Quenched free energy of a disordered monomer–dimer gas on a ladder

Dimers cover bonds of an infinite two-leg ladder without sharing sites. A step adds a rung, with weight u for a dimer on it, and x for each dimer from it to the next rung. Steps are independently of type A with u = 6 or B with u = 3, with probabilities 2/3 and 1/3, and x = 4 throughout. Bound γ = lim ⟨ln Z⟩/N = −βf per step.

Bounds are rounded outwards (lower ones down, upper ones up), as are the least and greatest ratios below. Gaps come from the printed numbers.

The state is the number of dimers that reach forward, 0, 1 or 2. From the old state (row) to the new (column), the transfer matrices are A = [7 8 16; 1 4 0; 1 0 0] and B = [4 8 16; 1 4 0; 1 0 0].

By Jensen, averaging Z itself bounds γ from above: (2/3)A + (1/3)B = [6 8 16; 1 4 0; 1 0 0] has the characteristic polynomial λ³ − 10λ² + 64 and top eigenvalue 9.2524, so γ ≤ 2.2249. Multiplying each type's matrix by some c > 0 only adds ⟨ln c⟩ to γ, but can improve this annealed bound (Morita). Annealing shifts the types' frequencies to 0.715 and 0.285, and c = (4, 5) counters that. It gives [76 104 208; 13 52 0; 13 0 0]/3, with eigenvalue 39.6447, and subtracting (2/3) ln 4 + (1/3) ln 5 leaves γ ≤ 2.2193. Such weights on runs of 2, 3 and 4 steps give 2.2192635, 2.2192632 and 2.2192631. From below, ln Z is convex in the entries' logarithms, so each entry may be replaced by its geometric mean: [5.8088 8 16; 1 4 0; 1 0 0] has eigenvalue 9.1238, and γ ≥ 2.2108.

End the product of matrices with the column e = (4, 1, 1), which doesn't change γ. A step M after the k steps W multiplies Z by a weighted mean of the ratios of WMe's components to We's, whatever came earlier. So the mean logarithms of the least and greatest ratio bound γ.
k = 0: Ae = (52, 8, 4): 4 to 13; Be = (40, 8, 4): 4 to 10. So ln 4 ≤ γ ≤ (2/3) ln 13 + (1/3) ln 10, or 1.386 ≤ γ ≤ 2.478.
k = 1: AAe = (492, 84, 52): 123/13 to 13; ABe = (408, 72, 40): 102/13 to 10; BAe = (336, 84, 52): 42/5 to 13; BBe = (288, 72, 40): 36/5 to 10. So (4/9) ln(123/13) + (2/9) ln(102/13) + (2/9) ln(42/5) + (1/9) ln(36/5) ≤ γ ≤ (2/3) ln 13 + (1/3) ln 10, or 2.148 ≤ γ ≤ 2.478.
k = 2: AAAe = (4948, 828, 492): 123/13 to 10.057; AABe = (4072, 696, 408): 102/13 to 58/7; ABAe = (3856, 672, 336): 42/5 to 482/51; ABBe = (3232, 576, 288): 36/5 to 8; BAAe = (3472, 828, 492): 123/13 to 31/3; BABe = (2848, 696, 408): 102/13 to 178/21; BBAe = (2848, 672, 336): 42/5 to 89/9; BBBe = (2368, 576, 288): 36/5 to 74/9. The unrounded ratios give 2.148 ≤ γ ≤ 2.237.
k = 3: AAAAe = (49132, 8260, 4948): 9.929 to 10.057; AAABe = (40600, 6856, 4072): 8.205 to 8.281; AABAe = (37744, 6544, 3856): 9.269 to 482/51; AABBe = (31840, 5536, 3232): 7.819 to 692/87; ABAAe = (38800, 6784, 3472): 10.062 to 31/3; ABABe = (32032, 5632, 2848): 8.307 to 178/21; ABBAe = (30688, 5536, 2848): 959/101 to 89/9; ABBBe = (25792, 4672, 2368): 806/101 to 74/9; BAAAe = (34288, 8260, 4948): 9.875 to 10.057; BAABe = (28384, 6856, 4072): 8.175 to 8.281; BABAe = (26176, 6544, 3856): 818/89 to 482/51; BABBe = (22144, 5536, 3232): 692/89 to 692/87; BBAAe = (28384, 6784, 3472): 887/89 to 31/3; BBABe = (23488, 5632, 2848): 734/89 to 178/21; BBBAe = (22144, 5536, 2848): 346/37 to 89/9; BBBBe = (18688, 4672, 2368): 292/37 to 74/9. The unrounded ratios give 2.214 ≤ γ ≤ 2.236.

Gaps are relative to the plain annealed bound's excess over the last row's midpoint, 0.0056.
k | sequences | γ ≥ | γ ≤ | gap | time
3 | 16 | 2.214 | 2.236 | 393% | <0.01 s
4 | 32 | 2.2142 | 2.2207 | 116% | <0.01 s
5 | 64 | 2.2188 | 2.2205 | 30% | <0.01 s
6 | 128 | 2.21890 | 2.21940 | 8.9% | <0.01 s
7 | 256 | 2.21923 | 2.21936 | 2.3% | <0.01 s
8 | 512 | 2.219236 | 2.219277 | 0.73% | <0.01 s
10 | 2,048 | 2.2192608 | 2.2192645 | 0.066% | 0.01 s
12 | 8,192 | 2.21926286 | 2.21926322 | 0.0064% | 0.05 s

The periodic chain ABA = [564 768 832; 96 160 128; 52 64 64] grows at 2.2167 per step, below γ. Long pure stretches, with eigenvalues 9.9519 and 8, give 2.2250, above γ.